A two-dimensional donor in a disc with a magnetic field: hypervirial bounds

In effective atomic units, H = ½(−i∇ + A)² − 1/r acts in the 2D continuum region r < 3, with ψ = 0 at r = 3. The vector potential A_φ = ½r describes a uniform field B = 1. States go as e^(imφ). Use moments of the density to locate E, the lowest level with m = −1, and its force on the wall at r = R = 3, meaning −∂E/∂R at fixed potential. Levels are counted within that sector.

Bounds, including intermediate ones, are rounded outwards (lower ones down, upper ones up), and the e at which the search starts is rounded down. Gaps come from the printed numbers.

Here ½(m/r + A_φ)² = 0.5/r² − 0.5 + 0.125r². With r = 3x and e = 18E, u = √r × (radial function) obeys −u″ + Qu = eu, where Q = (3/4)/x² − 6/x − 9 + (81/4)x². Let ∫u² dx = 1 and w = u′(1)². For g(0) = 0, the commutator with g∂ + ∂g gives ⟨Dg⟩ = g(1)w, where Dg = ½g‴ + 2(e − Q)g′ − Q′g. So
  g = x: w = 2e + 6⟨1/x⟩ + 18 − 81⟨x²⟩
  g = x²: w = 4e⟨x⟩ − (3/2)⟨1/x⟩ + 18 + 36⟨x⟩ − (243/2)⟨x³⟩
  g = x³: w = 6e⟨x²⟩ + 30⟨x⟩ + 54⟨x²⟩ − 162⟨x⁴⟩
  g = x⁴: w = 8e⟨x³⟩ + (15/2)⟨x⟩ + 42⟨x²⟩ + 72⟨x³⟩ − (405/2)⟨x⁵⟩
  g = x⁵: w = 10e⟨x⁴⟩ + 24⟨x²⟩ + 54⟨x³⟩ + 90⟨x⁴⟩ − 243⟨x⁶⟩
  g = x⁶: w = 12e⟨x⁵⟩ + (105/2)⟨x³⟩ + 66⟨x⁴⟩ + 108⟨x⁵⟩ − (567/2)⟨x⁷⟩
  g = x⁷: w = 14e⟨x⁶⟩ + 96⟨x⁴⟩ + 78⟨x⁵⟩ + 126⟨x⁶⟩ − 324⟨x⁸⟩
  g = x⁸: w = 16e⟨x⁷⟩ + (315/2)⟨x⁵⟩ + 90⟨x⁶⟩ + 144⟨x⁷⟩ − (729/2)⟨x⁹⟩
If Dg > 0 inside and g(1) ≤ 0, the two sides have opposite signs, so no level has that e. Dg is linear in e, so checking two energies excludes all between. The windows below are placed knowing the levels, from local-energy bounds.

The terms −0.5 + 0.125r² are at least −0.5. Removing the wall at r = 3 lowers every level, to the Coulomb level n = 1 + 1/2 = 3/2, so E ≥ −1²/(2·1.5²) − 0.5 ≥ −0.7223. The search therefore starts at e = −14.

g = 3x − 14x² + 19x³ − 9x⁴ has g(1) = −1 and
  x·Dg = e(6x − 56x² + 114x³ − 72x⁴) + 39 − 198x − (3/2)x² + 405x³ + 1053x⁴ − 3078x⁵ + (3645/2)x⁶.
At e = −14 that is 39 − 282x + (1565/2)x² − 1191x³ + 2061x⁴ − 3078x⁵ + (3645/2)x⁶, which stays above 3 on 0 < x < 1, coming closest near x = 0.32.
At e = −11 that is 39 − 264x + (1229/2)x² − 849x³ + 1845x⁴ − 3078x⁵ + (3645/2)x⁶, which stays above 0.33 on 0 < x < 1, coming closest near x = 0.36.
This excludes −14 ≤ e ≤ −11.

g = x + 4x² − 46x³ + 105x⁴ − 96x⁵ + 32x⁶ has g(1) = 0 and
  x·Dg = e(2x + 16x² − 276x³ + 840x⁴ − 960x⁵ + 384x⁶) + 90x − (897/2)x² − 459x³ + 3570x⁴ + 924x⁵ − (35613/2)x⁶ + 23328x⁷ − 9072x⁸.
At e = −11 that is 68x − (1249/2)x² + 2577x³ − 5670x⁴ + 11484x⁵ − (44061/2)x⁶ + 23328x⁷ − 9072x⁸, which stays above 0.77x on 0 < x < 1, coming closest near x = 0.69.
At e = −5 that is 80x − (1057/2)x² + 921x³ − 630x⁴ + 5724x⁵ − (39453/2)x⁶ + 23328x⁷ − 9072x⁸, which stays above 0.14x on 0 < x < 1, coming closest near x = 0.65.
This excludes −11 ≤ e ≤ −5.

g = x − 17x² + 348x⁴ − 1074x⁵ + 1373x⁶ − 822x⁷ + 191x⁸ has g(1) = 0 and
  x·Dg = e(2x − 68x² + 2784x⁴ − 10740x⁵ + 16476x⁶ − 11508x⁷ + 3056x⁸) + 63/2 − 288x + 1998x² − 11241x³ + 41208x⁴ − 84954x⁵ + (87561/2)x⁶ + 174600x⁷ − (723483/2)x⁸ + 266328x⁹ − (139239/2)x¹⁰.
At e = 6 that is 63/2 − 276x + 1590x² − 11241x³ + 57912x⁴ − 149394x⁵ + (285273/2)x⁶ + 105552x⁷ − (686811/2)x⁸ + 266328x⁹ − (139239/2)x¹⁰, which stays above 0.66 on 0 < x < 1, coming closest near x = 0.53.
At e = 13 that is 63/2 − 262x + 1114x² − 11241x³ + 77400x⁴ − 224574x⁵ + (515937/2)x⁶ + 24996x⁷ − (644027/2)x⁸ + 266328x⁹ − (139239/2)x¹⁰, which stays above 1.8 on 0 < x < 1, coming closest near x = 0.20.
This excludes 6 ≤ e ≤ 13.

Local-energy bounds show that the lowest level is the only one between e = −5 and 6, with the next Δ ≈ 33.3 higher. For each degree of g, linear programs extend chains of excluded windows inwards from those two values until the steps become small, each aimed part of the way to the known level and checked exactly. On what is left, any g with g(1) = 1 puts w between the extremes of Dg.
degree | new windows | e ≥ | e ≤ | gap/Δ | w ≥ | w ≤ | seconds
4 | 0 | −5 | 6 | 0.33 | 0 | 23 | 0.06
6 | 0 | −5 | 6 | 0.33 | 3 | 22 | 0.08
8 | 13 | −4.3 | −1.8 | 0.075 | 7.2 | 10.2 | 0.3
10 | 13 | −2.47 | −2.32 | 0.0045 | 9.43 | 9.61 | 0.4
12 | 10 | −2.418 | −2.335 | 0.0025 | 9.505 | 9.598 | 0.4
14 | 11 | −2.382 | −2.346 | 0.0011 | 9.547 | 9.586 | 0.6
16 | 9 | −2.365 | −2.348 | 5.1e-4 | 9.565 | 9.583 | 0.6
The best of these give −0.13139 ≤ E ≤ −0.13044, and the force w/(2R³) = w/54 lies between 0.17712 and 0.17747.

The eigenfunction has e ≈ −2.352, ⟨1/x⟩ ≈ 2.615, ⟨x⟩ ≈ 0.4591 and ⟨x²⟩ ≈ 0.2396 (uncertified), so the first relation reads w ≈ −4.704 + 15.690 + 18.000 − 19.408 ≈ 9.58.